A ground-state bootstrap for the cluster chain in a symmetry-breaking field

Each site n ∈ ℤ has a spin ½, with Pauli matrices Xₙ, Yₙ, Zₙ, and

H = Σₙ [−XₙZₙ₊₁Xₙ₊₂ − 2 Xₙ − 0.5 Zₙ].

Without a trial state, bound ⟨YₙYₙ₊₁⟩ and the energy per site, e, in every translation-invariant ground state.

Bounds are rounded outwards (lower ones down, upper ones up). Widths and percentages come from the printed bounds.

A ground state is stationary and no local operator A can lower its energy, so ⟨[H, A]⟩ = 0 and ⟨A†[H, A]⟩ ≥ 0. Here

[H, Xₙ] = 2i(−0.5Yₙ − Xₙ₋₁YₙXₙ₊₁),
[H, Yₙ] = 2i(0.5Xₙ − 2Zₙ − Xₙ₋₂Zₙ₋₁Zₙ + Xₙ₋₁XₙXₙ₊₁ − ZₙZₙ₊₁Xₙ₊₂),
[H, Zₙ] = 2i(2Yₙ + Xₙ₋₂Zₙ₋₁Yₙ + YₙZₙ₊₁Xₙ₊₂).

A semidefinite program over locally translation-invariant density matrices on four spins gives only ⟨YₙYₙ₊₁⟩ ≥ −1. Each line adds one equation, or the real part of one inequality, rescaled and with its strings translated to the origin. It was picked for its gain and brevity, from up to 12 violated ones tried at that step. Its value at the previous optimum and the program's new bound follow.
- A = 2X₁Y₂ + 2iX₁Z₂ − Y₁X₂: ⟨18X₁ + 3Z₁ + 4Y₁Y₂ − 11Z₁X₂ + 4Z₁Z₂ − 2X₁Z₃ + 14X₁Z₂X₃ + 2X₁Z₂Y₃Y₄ + 2Z₁Z₂Z₃X₄⟩ ≥ 16 (was −4.00), and now ⟨YₙYₙ₊₁⟩ ≥ −0.358.
- A = Y₁X₂: ⟨3X₁X₂ − Y₁Y₂ − 4Z₁X₂ − 2X₁Z₂Z₃X₄⟩ = 0 (was 2.44), and now ⟨YₙYₙ₊₁⟩ ≥ −0.200.
- A = X₁Y₂ + iX₁Z₂: ⟨8X₁ + 3Z₁ − 6Z₁X₂ + 6X₁Z₂X₃⟩ ≥ 8 (was 7.07), and now ⟨YₙYₙ₊₁⟩ ≥ −0.026.
- A = Z₁Y₂: ⟨4Y₁Y₂ + Z₁X₂ − 4Z₁Z₂ − 2X₁Z₃ + 2X₁Z₂Y₃Y₄ − 2Z₁Z₂Z₃X₄⟩ = 0 (was −1.46), and now ⟨YₙYₙ₊₁⟩ ≥ 0.032.

Starting afresh from ⟨YₙYₙ₊₁⟩ ≤ 1:
- A = Y₁X₂ + iZ₁X₂: ⟨8X₁ + 3Z₁ − 6X₁Z₂ + 6X₁Z₂X₃⟩ ≥ 8 (was 0.00), and now ⟨YₙYₙ₊₁⟩ ≤ 0.378.
- A = Y₁Z₂: ⟨X₁Z₂ + 4Y₁Y₂ − 4Z₁Z₂ − 2Z₁X₃ − 2X₁Z₂Z₃Z₄ + 2Y₁Y₂Z₃X₄⟩ = 0 (was 2.23), and now ⟨YₙYₙ₊₁⟩ ≤ 0.244.
- A = X₁Y₂X₃: ⟨2X₁ + X₁X₂X₃ − X₁Y₂Y₃ − 4X₁Z₂X₃ − Y₁Y₂X₃⟩ = 0 (was −0.77), and now ⟨YₙYₙ₊₁⟩ ≤ 0.222.
- A = X₁X₂ + 2iX₁Y₂ − 2X₁Z₂: ⟨17X₁ + 11Z₁ − 12Z₁X₂ − 2Z₁Z₂ − 4X₁X₃ + 2X₁X₂X₃ + 14X₁Z₂X₃ − 2X₁Z₂Z₃ + 2Z₁Z₂X₃⟩ ≥ 18 (was 17.65), and now ⟨YₙYₙ₊₁⟩ ≤ 0.217.

Starting afresh from e ≤ 2.437:
- A = Y₁Y₂ + 2iZ₁Y₂ − Z₁Z₂: ⟨32X₁ + 3Z₁ − 16X₁X₂ − 10X₁Z₂ − 4Z₁X₂ + 18X₁Z₂X₃ + 2X₁Z₂X₄ + 2X₁Z₃X₄ − 4X₁X₂Z₃X₄ − 4X₁Z₂X₃X₄⟩ ≥ 16 (was −60.71), and now e ≤ 0.070.
- A = Y₂ + X₁Y₂ + iX₁Z₂: ⟨2X₁ + 2Z₁ + 4X₁X₂ + X₁Z₂ − Z₁X₂ + 6X₁Z₂X₃ − 2X₁Z₃X₄ + 2X₁X₂Z₃X₄⟩ ≥ 4 (was −3.89), and now e ≤ −0.357.
- A = X₁Y₂ + iX₁Z₂: ⟨8X₁ + 3Z₁ − 6Z₁X₂ + 6X₁Z₂X₃⟩ ≥ 8 (was 5.50), and now e ≤ −1.781.

The state may be averaged over complex conjugation and over the Pauli strings that commute with H, which settles many equations. With the remaining ones that fit the window (for single strings A within it), and the inequalities of all A on k adjacent spins, the bounds are as follows. Where a smaller program happened to certify slightly more, the tables keep its bound. Widths are those of e, relative to the estimate |e| ≈ 2.43603 from the trial state below.

spins | k | equations | ⟨YₙYₙ₊₁⟩ | e | width / |e| | time
3 | 1 | 2 | −0.778 to 0.340 | −2.438 to −0.593 | 76% | 0.04 s
4 | 2 | 8 | 0.109 to 0.170 | −2.437 to −2.354 | 3.4% | 0.1 s
5 | 3 | 36 | 0.15459 to 0.15543 | −2.43605 to −2.43599 | 0.0025% | 2 s
6 | 3 | 152 | 0.15459 to 0.15473 | −2.43604 to −2.43602 | 0.00082% | 41 s

A matrix-product state of bond dimension 8 has ⟨YₙYₙ₊₁⟩ = 0.1547 and proves e ≤ −2.43603. On five spins:

conditions | ⟨YₙYₙ₊₁⟩
equations only | −0.625 to 0.590
equations, k = 1 | 0.094 to 0.198
equations, k = 2 | 0.132 to 0.157
equations, k = 3 | 0.15459 to 0.15543
e ≤ −2.43603 only | 0.1528 to 0.1564
equations, k = 3, e ≤ −2.43603 | 0.15459 to 0.15477

The interval from commutators, of width 0.00084, is 4.3 times narrower than the one from the trial energy, of width 0.0036. Without a trial state, the best bounds are 0.15459 ≤ ⟨YₙYₙ₊₁⟩ ≤ 0.15473 and −2.43604 ≤ e ≤ −2.43602. They come from the first table's row for six spins. The programs' certificates are not printed.